Ground state of a quantum graph with two independent loops and four Dirichlet ends

The wires are AB, AC, BE, CE, CF, DE, FG, FH, DO, GO, GO of length 1; BD, AO of length 2. On each, the Hamiltonian is −d²/dx². At an end marked O, ψ = 0. At the vertices A to H, ψ is continuous and its outgoing slopes add up to zero. Bound the lowest level λ₁.

Bounds are rounded outwards (lower ones down, upper ones up), and the tabulated energies are rounded up. Gaps come from the printed bounds.

The total length is 15, and cutting FH would isolate a part from O, so rearrangement onto an interval with one free end gives λ₁ ≥ π²/900 ≥ 0.0109.

The torsion function w solves −w″ = 1. Its vertex values, named after the vertices, obey Σ(own − neighbour's)/ℓ = Σℓ/2, summed over a vertex's wires, of lengths ℓ:

5A − 2B − 2C = 4
−2A + 5B − D − 2E = 4
−2A + 6C − 2E − 2F = 3
−B + 5D − 2E = 4
−2B − 2C − 2D + 6E = 3
−2C + 6F − 2G − 2H = 3
−2F + 6G = 3
−2F + 2H = 1

So (A, B, C, D, E, F, G, H) = (456, 507, 485, 355, 486, 402, 171, 439)/74.

wire | ℓ | w, with x from the first end | maximum | ∫w | ∫w²
AB | 1 | 228/37 + 44x/37 − x²/2 | 6.851 at B | 6.59 | 43.470
AC | 1 | 228/37 + 33x/37 − x²/2 | 6.560 at x = 33/37 | 6.44 | 41.506
BD | 2 | 507/74 − x/37 − x²/2 | 6.851 at B | 12.32 | 76.581
BE | 1 | 507/74 + 8x/37 − x²/2 | 6.875 at x = 8/37 | 6.79 | 46.150
CE | 1 | 485/74 + 19x/37 − x²/2 | 6.686 at x = 19/37 | 6.64 | 44.146
CF | 1 | 485/74 − 23x/37 − x²/2 | 6.554 at C | 6.08 | 37.031
DE | 1 | 355/74 + 84x/37 − x²/2 | 243/37 at E | 5.77 | 33.507
FG | 1 | 201/37 − 97x/37 − x²/2 | 201/37 at F | 3.95 | 16.455
FH | 1 | 201/37 + x − x²/2 | 5.932 at H | 5.77 | 33.266
AO | 2 | 228/37 − 77x/37 − x²/2 | 228/37 at A | 6.83 | 29.690
DO | 1 | 355/74 − 159x/37 − x²/2 | 4.797 at D | 2.48 | 8.079
GO | 1 | 171/74 − 67x/37 − x²/2 | 2.311 at G | 1.24 | 1.981
GO | 1 | 171/74 − 67x/37 − x²/2 | 2.311 at G | 1.24 | 1.981

For a positive function, the least value of −w″/w is a lower bound (Barta), so λ₁ ≥ 1/max w ≥ 0.1454. As a trial state, w gives λ₁ ≤ ∫w/∫w² ≈ 72.14/413.8, at most 0.1744.

A bound on λ₂ comes from the trace of the Green function. Between vertices it is the inverse R of the conductance matrix, and 518R has the lower triangle

A: 456
B: 322 525
C: 300 280 470
D: 170 245 180 361
E: 264 350 310 262 480
F: 180 168 282 108 186 480
G: 60 56 94 36 62 160 226
H: 180 168 282 108 186 480 160 998

Setting ψ = 0 at all vertices lowers no level, and reduces Σ1/λₙ by T = Σℓ(Rᵤᵤ + Rᵤᵥ + Rᵥᵥ)/3 = (1303 + 1226 + 2262 + 1355 + 1260 + 1232 + 1103 + 866 + 1958 + 912 + 361 + 226 + 226)/1554 = 7145/777. It leaves the lowest levels π²/4 and π²/4. So 1/λ₁ ≤ T + 4/π², or λ₁ ≥ 0.1041, and 1/λ₂ ≤ T + 8/π² − 1/0.1744, or λ₂ ≥ 0.234.

With more digits, the energy of w is 72.1351/413.844 ≈ 0.174305, and its variance is 15/413.844 − 0.174305² ≈ 0.005863. Temple's bound is 0.174305 − 0.005863/(0.234 − 0.174305), so λ₁ ≥ 0.0760, no better than Barta's 0.1454. Each further step solves −v″ = w and replaces w by v. The table gives its energy and variance, and Temple's bound both with λ₂ ≥ 0.234 and with λ₂ ≥ 0.596, which an exact count of levels proves.

step | upper | variance | lower, with 0.234 | with 0.596 | smaller gap/upper | time so far
1 | 0.1744 | 0.005863 | 0.0760 | 0.1604 | 8.0% | <1 ms
2 | 0.1723441 | 3.378×10⁻⁵ | 0.171796 | 0.172264 | 0.046% | 2 ms
3 | 0.1722986 | 1.57×10⁻⁶ | 0.1722731 | 0.1722948 | 0.0022% | 3 ms
4 | 0.172295265 | 1.244×10⁻⁷ | 0.17229324 | 0.17229497 | 0.00017% | 5 ms